A particle in a wavy disc with the harmonics 5 and 6

A hard wall follows (1.25ρ cos t, ρ sin t), with ρ = 1 + 0.1 cos 5t − 0.05 cos 6t. Bound the lowest eigenvalue λ of the continuum −∇² inside.

Bounds, including those on the sums u and v, are rounded outwards (lower ones down, upper ones up). Percentages come from the printed bounds.

The area is 1.2578125π, so Faber–Krahn gives λ ≥ 4.597. In polar coordinates, these two sums solve −∇²ψ = k²ψ exactly, for k = 2.16 and 2.31:

u = J₀(2.16r) + 0.01 J₁(2.16r) cos θ + 0.31 J₂(2.16r) cos 2θ − 0.34 J₃(2.16r) cos 3θ + 0.6 J₄(2.16r) cos 4θ + 7.2 J₅(2.16r) cos 5θ − 18 J₆(2.16r) cos 6θ
v = J₀(2.31r) + 0.14 J₁(2.31r) cos θ + 0.25 J₂(2.31r) cos 2θ − 0.25 J₃(2.31r) cos 3θ + 0.65 J₄(2.31r) cos 4θ + 4.4 J₅(2.31r) cos 5θ − 8.8 J₆(2.31r) cos 6θ

Along the part of the wall that symmetry doesn't repeat, with each term rounded to four decimals and left out if that gives zero:

t | r, θ | u on the wall | v on the wall
0° | 1.313, 0.0° | −0.1992 + 0.0040 + 0.1488 − 0.0949 + 0.0666 + 0.2436 − 0.1514 = 0.0175 | −0.2707 + 0.0458 + 0.1216 − 0.0787 + 0.0886 + 0.1979 − 0.1061 = −0.0016
15° | 1.267, 12.1° | −0.1583 + 0.0042 + 0.1337 − 0.0715 + 0.0395 + 0.1029 − 0.0374 = 0.0131 | −0.2341 + 0.0501 + 0.1104 − 0.0596 + 0.0528 + 0.0839 − 0.0263 = −0.0228
30° | 1.149, 24.8° | −0.0391 + 0.0046 + 0.0891 − 0.0195 − 0.0069 − 0.0759 + 0.0624 = 0.0147 | −0.1217 + 0.0579 + 0.0754 − 0.0165 − 0.0093 − 0.0624 + 0.0442 = −0.0324
45° | 1.052, 38.7° | 0.0707 + 0.0043 + 0.0278 + 0.0261 − 0.0289 − 0.0888 + 0.0275 = 0.0387 | −0.0129 + 0.0562 + 0.0239 + 0.0223 − 0.0394 − 0.0735 + 0.0196 = −0.0038
60° | 1.068, 54.2° | 0.0518 + 0.0032 − 0.0405 + 0.0588 − 0.0270 + 0.0016 − 0.0398 = 0.0081 | −0.0319 + 0.0414 − 0.0348 + 0.0502 − 0.0368 + 0.0013 − 0.0283 = −0.0389
75° | 1.117, 71.5° | −0.0042 + 0.0016 − 0.1072 + 0.0562 + 0.0108 + 0.1197 − 0.0225 = 0.0544 | −0.0875 + 0.0212 − 0.0911 + 0.0478 + 0.0146 + 0.0987 − 0.0159 = −0.0122
90° | 1.050, 90.0° | 0.0729 − 0.1265 + 0.0318 + 0.0441 = 0.0223 | −0.0107 − 0.1088 + 0.0433 + 0.0314 = −0.0448
105° | 0.920, 108.5° | 0.2309 − 0.0018 − 0.0866 − 0.0356 + 0.0055 − 0.0492 − 0.0075 = 0.0557 | 0.1520 − 0.0251 − 0.0758 − 0.0308 + 0.0075 − 0.0411 − 0.0054 = −0.0187
120° | 0.961, 125.8° | 0.1802 − 0.0033 − 0.0361 − 0.0458 − 0.0187 − 0.0010 − 0.0220 = 0.0533 | 0.0991 − 0.0453 − 0.0314 − 0.0396 − 0.0256 − 0.0008 − 0.0157 = −0.0593
135° | 1.212, 141.3° | −0.1052 − 0.0036 + 0.0314 − 0.0355 − 0.0466 + 0.1676 + 0.0604 = 0.0685 | −0.1849 − 0.0448 + 0.0262 − 0.0299 − 0.0626 + 0.1372 + 0.0426 = −0.1162
150° | 1.355, 155.2° | −0.2345 − 0.0033 + 0.0973 + 0.0271 − 0.0117 + 0.1560 + 0.1538 = 0.1847 | −0.3011 − 0.0367 + 0.0787 + 0.0223 − 0.0155 + 0.1263 + 0.1075 = −0.0185
165° | 1.203, 167.9° | −0.0960 − 0.0046 + 0.1297 + 0.0644 + 0.0334 − 0.0820 − 0.0281 = 0.0168 | −0.1762 − 0.0570 + 0.1086 + 0.0541 + 0.0449 − 0.0672 − 0.0199 = −0.1127
180° | 1.063, 180.0° | 0.0582 − 0.0054 + 0.1280 + 0.0609 + 0.0331 − 0.0955 − 0.0472 = 0.1321 | −0.0255 − 0.0711 + 0.1099 + 0.0520 + 0.0451 − 0.0790 − 0.0336 = −0.0022

A fine grid with a bound on the second derivative proves u ≥ 0.0057 and v ≤ −0.0014 on the whole wall. As v(0) = 1, a nodal domain of v lies inside, so λ ≤ 2.31² = 5.3361. If u were negative somewhere inside, that nodal domain would have the level 2.16², and so by Faber–Krahn an area of at least 1.239π. For r ≤ 0.15, |Jₘ(x)| ≤ (x/2)ᵐ/m! gives u ≥ J₀(0.324) − 0.006 > 0. The remaining area 1.2353125π is too small. So u is positive, and by Barta λ ≥ 2.16² = 4.6656. Linear programs for the coefficients, which must leave a margin for the gaps in the grid, give:

highest order | lower | upper | gap/upper | time
0 | 3.14 | 7.07 | 56% | 0.1 s
1 | 3.24 | 6.32 | 49% | 0.2 s
2 | 3.85 | 5.94 | 35% | 0.2 s
4 | 3.92 | 5.73 | 32% | 0.3 s
7 | 4.73 | 5.29 | 11% | 0.5 s
11 | 4.88 | 5.15 | 5.2% | 0.7 s
17 | 4.93 | 5.10 | 3.3% | 1.6 s

The best lower bound, 4.93, beats Faber–Krahn by 7.2%.